Lower bounds from smaller clusters, for charges (−1, −2, −2, +3, +2) of masses (5, 5, 5, 1.5, 1) in a plane

Five point charges move in a continuous plane, with H = Σ pᵢ²/2mᵢ + Σᵢ<ⱼ qᵢqⱼ/rᵢⱼ and ħ = 1. Particles 1 to 5 have charges −1, −2, −2, +3, +2 and masses 5, 5, 5, 1.5, 1. E is the bottom of the spectrum, at zero total momentum, with identical particles symmetric in space. Labels such as 14 name groups of particles. Bound E by splitting H.

Bounds are rounded outwards (lower ones down, upper ones up), with each ν in the sums over pairs rounded down. Gaps, and percentages of them, come from the printed numbers.

If H is split into pieces, E is at least the sum of their ground energies. An attraction −g/r with kinetic energy νk²/2, where the momentum k is conjugate to the separation, has the ground energy −2g²/ν. An isolated pair has ν = 1/mᵢ + 1/mⱼ:
attracting pairs | g | ν | energy alone
14 | 3 | 13/15 | −20.77
15 | 2 | 1.2 | −20/3
24, 34 | 6 | 13/15 | −83.08
25, 35 | 4 | 1.2 | −80/3

Drop the repulsions (12, 13, 23, 45) and divide each particle's kinetic energy equally among its attractions. Rounded down, the pairs get ν₁₄ = ν₂₄ = ν₃₄ = 0.3222; ν₁₅ = ν₂₅ = ν₃₅ = 13/30, so E ≥ −2[9/0.3222 + 4/(13/30) + 2 × 36/0.3222 + 2 × 16/(13/30)] ≥ −668.95. Better, particle 1 gives all to 14; 2 gives all to 24; 3 gives all to 34; 4 gives 0.08 to 14, 0.46 to 24 and 0.46 to 34; 5 gives 0.2 to 15, 0.4 to 25 and 0.4 to 35. Then ν₁₄ = 0.2533; ν₁₅ = 0.2; ν₂₄ = ν₃₄ = 0.5066; ν₂₅ = ν₃₅ = 0.4, and E ≥ −2[9/0.2533 + 4/0.2 + 2 × 36/0.5066 + 2 × 16/0.4] ≥ −555.31.

At zero total momentum p₁ can be eliminated, and any combination Σcₙpₙ with cⱼ − cᵢ = 1 (and c₁ = 0) is conjugate to the separation of i and j. A semidefinite program picks
k₁₄ = 0.663p₂ + 0.663p₃ + p₄ + 0.558p₅, ν₁₄ = 0.413
k₁₅ = 0.394p₂ + 0.394p₃ + 0.354p₄ + p₅, ν₁₅ = 0.346
k₂₄ = −0.441p₂ + 0.064p₃ + 0.559p₄ − 0.105p₅, ν₂₄ = 0.641
k₂₅ = −0.243p₂ − 0.002p₃ − 0.083p₄ + 0.757p₅, ν₂₅ = 0.619
k₃₄ = 0.064p₂ − 0.441p₃ + 0.559p₄ − 0.105p₅, ν₃₄ = 0.641
k₃₅ = −0.002p₂ − 0.243p₃ − 0.083p₄ + 0.757p₅, ν₃₅ = 0.619
To three decimals, Σνk² is 0.399p₂² + 0.399p₃² + 0.865p₄² + 1.198p₅² + 0.399p₂·p₃ + 0.399p₂·p₄ + 0.399p₂·p₅ + 0.399p₃·p₄ + 0.399p₃·p₅ + 0.4p₄·p₅, and twice the kinetic energy is 0.4p₂² + 0.4p₃² + 0.867p₄² + 1.2p₅² + 0.4p₂·p₃ + 0.4p₂·p₄ + 0.4p₂·p₅ + 0.4p₃·p₄ + 0.4p₃·p₅ + 0.4p₄·p₅. Unrounded, the latter minus the former is positive semidefinite. So E ≥ −2[9/0.413 + 4/0.346 + 2 × 36/0.641 + 2 × 16/0.619] ≥ −394.75.

A triple can also keep part of a repulsion. Each takes a positive part of the kinetic form, which fixes its three ν (rounded here, with their shares of the isolated values; the rest of each is spent in triples that lack that pair). Its energy is at least inf (hφ)/φ for its Hamiltonian h and any φ > 0 (Barta). Here log φ is a polynomial of 255 terms in compactified distances, and Bernstein expansions verify the infimum. With optimized shares:
145: potential −0.09/r₁₄ − 0.16/r₁₅ + 0.12/r₄₅, with ν₁₄ = 0.02009 (2.3%), ν₁₅ = 0.04178 (3.5%), ν₄₅ = 0.00746 (0.45%). Its pair 15 alone would have −1.225, and the triple is above −1.275.
245 (and likewise 345): potential −1.92/r₂₄ − 3.12/r₂₅ + 2.94/r₄₅, with ν₂₄ = 0.2395 (28%), ν₂₅ = 0.5680 (47%), ν₄₅ = 0.2246 (13%). Its pair 25 alone would have −34.28, and the triple is above −34.960.
124 (and likewise 134): potential −1.455/r₁₄ − 0.9/r₂₄ + 1.36/r₁₂, with ν₁₄ = 0.2705 (31%), ν₂₄ = 0.1259 (15%), ν₁₂ = 0.0562 (14%). Its pair 14 alone would have −15.65, and the triple is above −15.878.
234: potential −3.18/r₂₄ − 3.18/r₃₄ + 3.92/r₂₃, with ν₂₄ = 0.4344 (50%), ν₃₄ = 0.4344 (50%), ν₂₃ = 0.0462 (12%). Its pair 24 alone would have −46.56, and the triple is above −51.160.
125 (and likewise 135): potential −0.92/r₁₅ − 0.72/r₂₅ + 0.64/r₁₂, with ν₁₅ = 0.2842 (24%), ν₂₅ = 0.1972 (16%), ν₁₂ = 0.0193 (4.8%). Its pair 15 alone would have −5.956, and the triple is above −9.006, by a smaller φ of 71 terms.
235: potential −0.16/r₂₅ − 0.16/r₃₅ + 0.08/r₂₃, with ν₂₅ = 0.04969 (4.1%), ν₃₅ = 0.04969 (4.1%), ν₂₃ = 0.00137 (0.34%). Its pair 25 alone would have −1.030, and the triple is above −1.940.
So E ≥ −1.275 − 2 × 34.960 − 2 × 15.878 − 51.160 − 2 × 9.006 − 1.940 ≥ −174.07.

From above, 300 correlated Gaussians give E ≤ −135.85, in ball arithmetic. Relative to that energy:
pieces | E ≥ | gap | seconds
pairs, equal shares | −668.95 | 392% | –
pairs, tuned shares | −555.31 | 309% | –
pairs, mixed momenta | −394.75 | 191% | 0.04
triples | −174.07 | 28% | 370
Thus −174.07 ≤ E ≤ −135.85, from the row for triples. Triples close 85% of the gap that pairs leave.

The rest is uncertified. The triples' own trial energies add up to −170.42, so up to about 9.5% of their gap comes from bounding them, and the rest from the splitting. With the repulsions dropped, the best triples would give about −374. In the Gaussian state the repulsion is 26.2 (12, 13), 50.0 (23) and 46.7 (45), or 47% of the pairs' gap of 258.90. Each triple's mean in that state exceeds its bound. The last column is the loss, relative to |E|, of the best splitting without that triple and its copies.
triple | mean | excess, over all copies | loss without it
145 | −0.496 | 0.779 | under 0.5%
245 (×2) | −27.935 | 14.050 | 32%
124 (×2) | −11.416 | 8.924 | 15%
234 | −44.096 | 7.064 | 37%
125 (×2) | −5.652 | 6.708 | 3.7%
235 | −1.256 | 0.684 | under 0.5%

The relaxations' optimal ⟨1/r⟩, beside the Gaussian state's:
pairs | coupling | pairs' optimum | triples' optimum | Gaussians
12, 13 | +2 | dropped | 6.8 | 6.55
14 | −3 | 29.1 | 15 | 7.80
15 | −2 | 23.1 | 12 | 7.33
23 | +4 | dropped | 8.7 | 12.5
24, 34 | −6 | 37.4 | 21 | 22.9
25, 35 | −4 | 25.8 | 14 | 10.2
45 | +6 | dropped | 5.7 | 7.78